A ladder of bounds on the lowest ¹A′, ³A′ and ³A″ levels of BeLiH⁶⁺ (isosceles triangle with apex angle 90°, R = 1 bohr)

Two electrons move in the continuum around fixed nuclei: Be and H are each a distance R from Li, at an angle of 90°, where R = 1. In atomic units Ĥ = h₁ + h₂ + 1/r₁₂, with h = −∇²/2 − 4/r_Be − 3/r_Li − 1/r_H. Energies omit the nuclear repulsion, 3/1 + 12/1 + 4/1.4142 ≈ 17.828. The point group is Cs, with Be at (0.52, 0, 0), Li at (−0.45, −0.24, 0) and H at (−0.70, 0.73, 0). In each of the sectors ¹A′ (totally symmetric), ³A′ and ³A″ (transforming like z), the levels are E₀ ≤ E₁ ≤ …, with each multiplet counted once. Enclose E₀.

Bounds are rounded outwards (lower ones and ρ down, upper ones up). Percentage gaps come from the printed numbers.

The simplest bound unites the centres. With the hydrogen-like g_A = −∇²/2 − 8/r_A, h = (1/2)g_Be + (3/8)g_Li + (1/8)g_H, so dropping the repulsion and filling each g's shells gives at least −64 for singlets (1s²) and −40 for triplets (1s 2s). The states of h below −2.58 are counted by the eigenvalues above 1 of its Birman–Schwinger kernel. Expanding that in 1518 Sturmians, with a bound on the rest, shows that eigenvalue number 14 is at most 0.95, so there are only 13: 9×a′ + 4×a″. Gaussian orbitals |i⟩ approximate those, and 5×a′ + 2×a″ more allow for correlation. Bounds on their residuals prove h ≥ Σ eᵢ|i⟩⟨i| − 2.58(1 − P), where P projects on all 20. These are the main ones used below, with their radius about the centre of charge, their mean inverse distance from each kind of centre (which shows where they sit) and their e:

orbital | √⟨r²⟩ | ⟨1/r_Be⟩ | ⟨1/r_Li⟩ | ⟨1/r_H⟩ | e
1a′ | 0.624 | 3.71 | 1.23 | 0.76 | −11.913
2a′ | 0.719 | 1.47 | 2.96 | 1.00 | −9.027
3a′ | 1.03 | 1.05 | 1.11 | 1.30 | −5.619
1a″ | 1.05 | 1.14 | 1.04 | 0.76 | −5.280
4a′ | 1.4 | 1.03 | 0.83 | 0.68 | −4.440
5a′ | 1.2 | 1.15 | 1.19 | 0.79 | −4.086
2a″ | 1.5 | 0.86 | 0.85 | 0.70 | −3.479
3a″ | 1.7 | 0.69 | 0.70 | 0.68 | −3.091
4a″ | 2.2 | 0.61 | 0.58 | 0.48 | −2.700

¹A′ has 14·15/2 (a′⊗a′) + 6·7/2 (a″⊗a″) = 126 configurations. ³A′ has 14·13/2 (a′⊗a′) + 6·5/2 (a″⊗a″) = 106 configurations. ³A″ has 14·6 (a′⊗a″) = 84 configurations. Without repulsion a configuration has its bare energy, the sum of its e. A state with an electron outside P is only known to lie above −11.913 − 2.58 = −14.493, a ceiling on every bound from these orbitals. Bazley's projection restores part of the repulsion: by Cauchy–Schwarz, 1/r₁₂ is at least the operator that is (Q r₁₂ Q)⁻¹ on a set Q of configurations and 0 elsewhere, so that replacement lowers every level.

Alone in Q, a configuration is lifted by 1/⟨r₁₂⟩, which is less than its true ⟨1/r₁₂⟩, while the others stay at their bare energies. The lowest few are:

sector | configuration | bare | ⟨r₁₂⟩ | bare + 1/⟨r₁₂⟩ | ⟨1/r₁₂⟩
¹A′ | (1a′)² | −11.913 − 11.913 = −23.826 | 0.6083 | −22.18 | 2.29
¹A′ | 1a′ 2a′ | −11.913 − 9.027 = −20.940 | 0.8875 | −19.81 | 1.59
¹A′ | (2a′)² | −9.027 − 9.027 = −18.054 | 0.7851 | −16.78 | 1.82
¹A′ | 1a′ 3a′ | −11.913 − 5.619 = −17.532 | 1.126 | −16.64 | 1.13
³A′ | 1a′ 2a′ | −11.913 − 9.027 = −20.940 | 1.094 | −20.03 | 1.02
³A′ | 1a′ 3a′ | −11.913 − 5.619 = −17.532 | 1.205 | −16.70 | 0.968
³A′ | 1a′ 4a′ | −11.913 − 4.440 = −16.353 | 1.389 | −15.63 | 0.857
³A′ | 1a′ 5a′ | −11.913 − 4.086 = −15.999 | 1.288 | −15.22 | 0.955
³A″ | 1a′ 1a″ | −11.913 − 5.280 = −17.193 | 1.147 | −16.32 | 1.02
³A″ | 1a′ 2a″ | −11.913 − 3.479 = −15.392 | 1.501 | −14.73 | 0.804
³A″ | 1a′ 3a″ | −11.913 − 3.091 = −15.004 | 1.678 | −14.41 | 0.687
³A″ | 1a′ 4a″ | −11.913 − 2.700 = −14.613 | 2.121 | −14.14 | 0.581

With Q made of all configurations of the lowest orbitals (17 s in all), each sector's first two levels are bounded as follows:

orbitals | size of Q in ¹A′ | E₀ ≥ | E₁ ≥ | size of Q in ³A′ | E₀ ≥ | E₁ ≥ | size of Q in ³A″ | E₀ ≥ | E₁ ≥
1 | 1 | −22.183 | −20.940 | 0 | −20.940 | −17.532 | 0 | −17.193 | −15.392
2 | 3 | −22.114 | −19.685 | 1 | −20.027 | −17.532 | 0 | −17.193 | −15.392
3 | 6 | −22.110 | −19.683 | 3 | −20.026 | −16.702 | 0 | −17.193 | −15.392
4 | 7 | −22.106 | −19.683 | 3 | −20.026 | −16.702 | 3 | −16.321 | −15.392
6 | 16 | −22.071 | −19.640 | 10 | −19.998 | −16.692 | 5 | −16.313 | −15.392
9 | 31 | −22.055 | −19.620 | 22 | −19.991 | −16.678 | 14 | −16.299 | −15.004
13 | 55 | −22.051 | −19.618 | 42 | −19.991 | −16.658 | 36 | −16.276 | −14.707
16 | 88 | −21.982 | −19.552 | 72 | −19.962 | −16.647 | 48 | −16.271 | −14.706
20 | 126 | −21.914 | −19.492 | 106 | −19.950 | −16.622 | 84 | −16.233 | −14.657

For a normalized ψ of K symmetrized correlated Gaussians, λ = ⟨Ĥ⟩ is an upper bound and r = (Ĥ − λ)ψ is the residual. If λ < ρ ≤ E₁, then (Ĥ − E₀)(Ĥ − ρ) ≥ 0, which gives Temple's E₀ ≥ λ − ‖r‖²/(ρ − λ). Even with half its kinetic energy, h is certified to stay above −22. So with T the electrons' kinetic energy and any s > 0, Ĥ + c ≥ (T + s)/2 for c = 44 + s/2. Dividing the product by Ĥ + c discounts the residual's short wavelengths, and gives the weighted bound E₀ ≥ λ − μ(ρ + c)/(ρ − λ) for a certified μ ≥ 2⟨r|(T + s)⁻¹|r⟩. Both norms are rounded up far enough to cover the rounding of λ.

¹A′ has ρ = −19.492, s = 10 and c = 49:

K | λ | ‖r‖² | μ | Temple's bound | weighted bound | seconds
4 | −21.425 | 86.9 | 0.514 | −66.4 | −29.272 | 0.2
8 | −21.675 | 55.5 | 0.156 | −47.1 | −23.784 | 0.5
16 | −21.736 | 39.4 | 0.0439 | −39.3 | −22.314 | 1.1
32 | −21.7527 | 18.1 | 0.00698 | −29.76 | −21.8439 | 2.2
64 | −21.7553 | 7.05 | 0.000838 | −24.88 | −21.7663 | 5.6
128 | −21.75564 | 2.97 | 8.21×10⁻⁵ | −23.07 | −21.75672 | 16
256 | −21.755676 | 1.19 | 1.10×10⁻⁵ | −22.282 | −21.755820 | 55

In the last row ρ − λ = 2.263676, so the weighted bound subtracts 1.10×10⁻⁵·29.508/2.263676 ≤ 0.000144.

³A′ has ρ = −16.622, s = 10 and c = 49:

K | λ | ‖r‖² | μ | Temple's bound | weighted bound | seconds
4 | −19.703 | 78.1 | 0.401 | −45.1 | −23.918 | 0.2
8 | −19.863 | 51.5 | 0.118 | −35.8 | −21.042 | 0.4
16 | −19.910 | 30.7 | 0.0297 | −29.25 | −20.203 | 0.9
32 | −19.9244 | 14.0 | 0.00600 | −24.17 | −19.9833 | 2.0
64 | −19.92685 | 5.21 | 0.000611 | −21.51 | −19.93284 | 5.3
128 | −19.927076 | 2.99 | 7.36×10⁻⁵ | −20.832 | −19.927798 | 16
256 | −19.927101 | 1.06 | 1.21×10⁻⁵ | −20.248 | −19.927220 | 53

In the last row ρ − λ = 3.305101, so the weighted bound subtracts 1.21×10⁻⁵·32.378/3.305101 ≤ 0.000119.

³A″ has ρ = −14.657, s = 10 and c = 49:

K | λ | ‖r‖² | μ | Temple's bound | weighted bound | seconds
4 | −16.017 | 47.5 | 0.234 | −51.0 | −21.927 | 0.3
8 | −16.154 | 32.4 | 0.0831 | −37.8 | −18.061 | 0.7
16 | −16.192 | 14.7 | 0.0208 | −25.77 | −16.658 | 1.5
32 | −16.2036 | 9.21 | 0.00439 | −22.16 | −16.3011 | 3.5
64 | −16.2054 | 3.70 | 0.000967 | −18.60 | −16.2269 | 8.4
128 | −16.20586 | 2.43 | 0.000205 | −17.78 | −16.21041 | 25
256 | −16.20593 | 0.980 | 4.69×10⁻⁵ | −16.839 | −16.20697 | 87

In the last row ρ − λ = 1.54893, so the weighted bound subtracts 4.69×10⁻⁵·34.343/1.54893 ≤ 0.00104.

Here are the lower bounds together. In brackets is each one's gap to the best upper bound, relative to the ionization energy (the ion's ground energy, from a separate trial function, less this level's upper bound: −11.909 + 21.755 = 9.846 for ¹A′, −11.909 + 19.927 = 8.018 for ³A′, −11.909 + 16.205 = 4.296 for ³A″).

method | ¹A′ | ³A′ | ³A″
united centres | −64 (429%) | −40 (250%) | −40 (554%)
bare | −23.826 (21%) | −20.940 (13%) | −17.193 (23%)
Bazley, one configuration | −22.183 (4.3%) | −20.027 (1.2%) | −16.322 (2.7%)
Bazley, 20 orbitals | −21.914 (1.6%) | −19.950 (0.29%) | −16.233 (0.63%)
Temple | −22.282 (5.3%) | −20.248 (4.0%) | −16.839 (15%)
weighted | −21.755820 (0.0015%) | −19.927220 (0.0015%) | −16.20697 (0.024%)
E₀ ∈ | [−21.755820, −21.755676] | [−19.927220, −19.927101] | [−16.20697, −16.20593]

³A′ − ¹A′ is in [1.828456, 1.828719], and the first row whose bound on ³A′ proves that order is "bare". ³A″ − ¹A′ is in [5.548706, 5.549890], and the first row whose bound on ³A″ proves that order is "bare". Adding at least 17.828 for the centres puts ¹A′ above −3.928, at least 9.669 above separated ground-state Be²⁺ + Li³⁺ + H⁺ (at most −(4 − 5/16)² ≤ −13.597, by a screened 1s² trial function). Adding at least 17.828 for the centres puts ³A′ above −2.100, at least 10.400 above separated ground-state Be³⁺ + Li²⁺ + H⁺ (−8 − 9/2 = −12.5). The lowest triplet is ³A′, as the same methods give ³A″ ≥ −16.20697. The last trial functions have these means, which are not bounds (Σ runs over the electrons, and equivalent centres are averaged):

state | kinetic energy | r₁₂ | 1/r₁₂ | Σ1/r_Be | Σ1/r_Li | Σ1/r_H
¹A′ | 12.438 | 0.743 | 1.837 | 6.455 | 2.876 | 1.584
³A′ | 13.868 | 1.12 | 0.990 | 5.130 | 4.169 | 1.758
³A″ | 9.970 | 1.24 | 0.940 | 4.704 | 2.261 | 1.517